An electron in an orthorhombic nanocrystal with 10 facets

In nm, the crystal is cut out by y ≤ 6, x + y ≤ 8 and x + z ≤ 5, with their images under all sign changes. Bound the lowest eigenvalue λ of the continuum −∇² with hard walls, and the confinement energy 38.1λ/m meV for an effective mass of m = 0.067 electron masses.

Bounds are rounded outwards (lower ones down, upper ones up). Gaps, percentages and energies in meV come from the printed bounds.

facet | copies | corners | area | distance from (0, 0, 0) | copies×area/distance
y = 6 | 2 | (−2, 6, −3), (−2, 6, 3), (0, 6, 5), (2, 6, 3), (2, 6, −3), (0, 6, −5) | 32 | 6 | 32/3
x + y = 8 | 4 | (2, 6, −3), (2, 6, 3), (5, 3, 0) | 9√2 | 4√2 | 9
x + z = 5 | 4 | (5, −3, 0), (5, 3, 0), (2, 6, 3), (0, 6, 5), (0, −6, 5), (2, −6, 3) | 51√2 | 5√2/2 | 408/5

The volume is 128 + 96 + 340 = 564, and a ball of that volume has a lower level (Faber–Krahn), so λ ≥ 0.3756. A trial state that is constant on scaled copies of the surface gives λ ≤ π²Σ(area/distance)/(3×volume) ≈ π²×101.2667/(3×564.0000), at most 0.5907.

The section at height z or −z has the area S = 102 − 12z − 2z² for 0 ≤ z ≤ 3 and 120 − 24z for 3 ≤ z ≤ 5. By Faber–Krahn in the plane it costs at least V = (2.4048255…)²π/S, so the lowest level of −f″ + Vf is a lower bound. With each slab's least V, integrate −f″ + Vf = 0.338f downwards from f(5) = 0:

down to z | largest S | V ≥ | −f′/f
4.75 | 6.000 | 3.02 | 4.22
4.5 | 12.00 | 1.51 | 2.22
4.25 | 18.00 | 1.00 | 1.54
4 | 24.00 | 0.757 | 1.19
3.75 | 30.00 | 0.605 | 0.969
3.5 | 36.00 | 0.504 | 0.814
3.25 | 42.00 | 0.432 | 0.696
3 | 48.00 | 0.378 | 0.602
2.75 | 53.88 | 0.337 | 0.523
2.5 | 59.50 | 0.305 | 0.455
2.25 | 64.88 | 0.280 | 0.395
2 | 70.00 | 0.259 | 0.342
1.75 | 74.88 | 0.242 | 0.293
1.5 | 79.50 | 0.228 | 0.247
1.25 | 83.88 | 0.216 | 0.204
1 | 88.00 | 0.206 | 0.162
0.75 | 91.88 | 0.197 | 0.122
0.5 | 95.50 | 0.190 | 0.082
0.25 | 98.88 | 0.183 | 0.043
0 | 102.0 | 0.178 | 0.0025

With no node and f still growing at the middle, λ ≥ 0.338. Among states even under x → −x, y → −y and z → −z, Liu's Crouzeix–Raviart bound (10005 faces) puts the first two levels above 0.441 and 0.917. Given the second, Lehmann–Goerisch turns each Ritz upper bound into a lower one, here with polynomials on 54 tetrahedra:

degree | functions | lower | upper | gap/upper | time
2 | 74 | 0.461 | 0.474 | 2.7% | 20 ms
3 | 246 | 0.46717 | 0.46750 | 0.071% | 50 ms
4 | 580 | 0.467316 | 0.467365 | 0.010% | 90 ms
6 | 1950 | 0.4673406 | 0.4673462 | 0.0012% | 0.5 s

With 0.4673406 ≤ λ ≤ 0.4673462, the energy is 265.756 to 265.760 meV, of which Faber–Krahn proves 80% and the slices 72%. The lowest level that is odd under x → −x lies in [1.07110, 1.07179], by the same method, so it is 343.32 to 343.73 meV higher. The lowest level that is odd under y → −y lies in [0.68308, 0.68327], by the same method, so it is 122.67 to 122.79 meV higher. The lowest level that is odd under z → −z lies in [1.05621, 1.05649], by the same method, so it is 334.86 to 335.03 meV higher.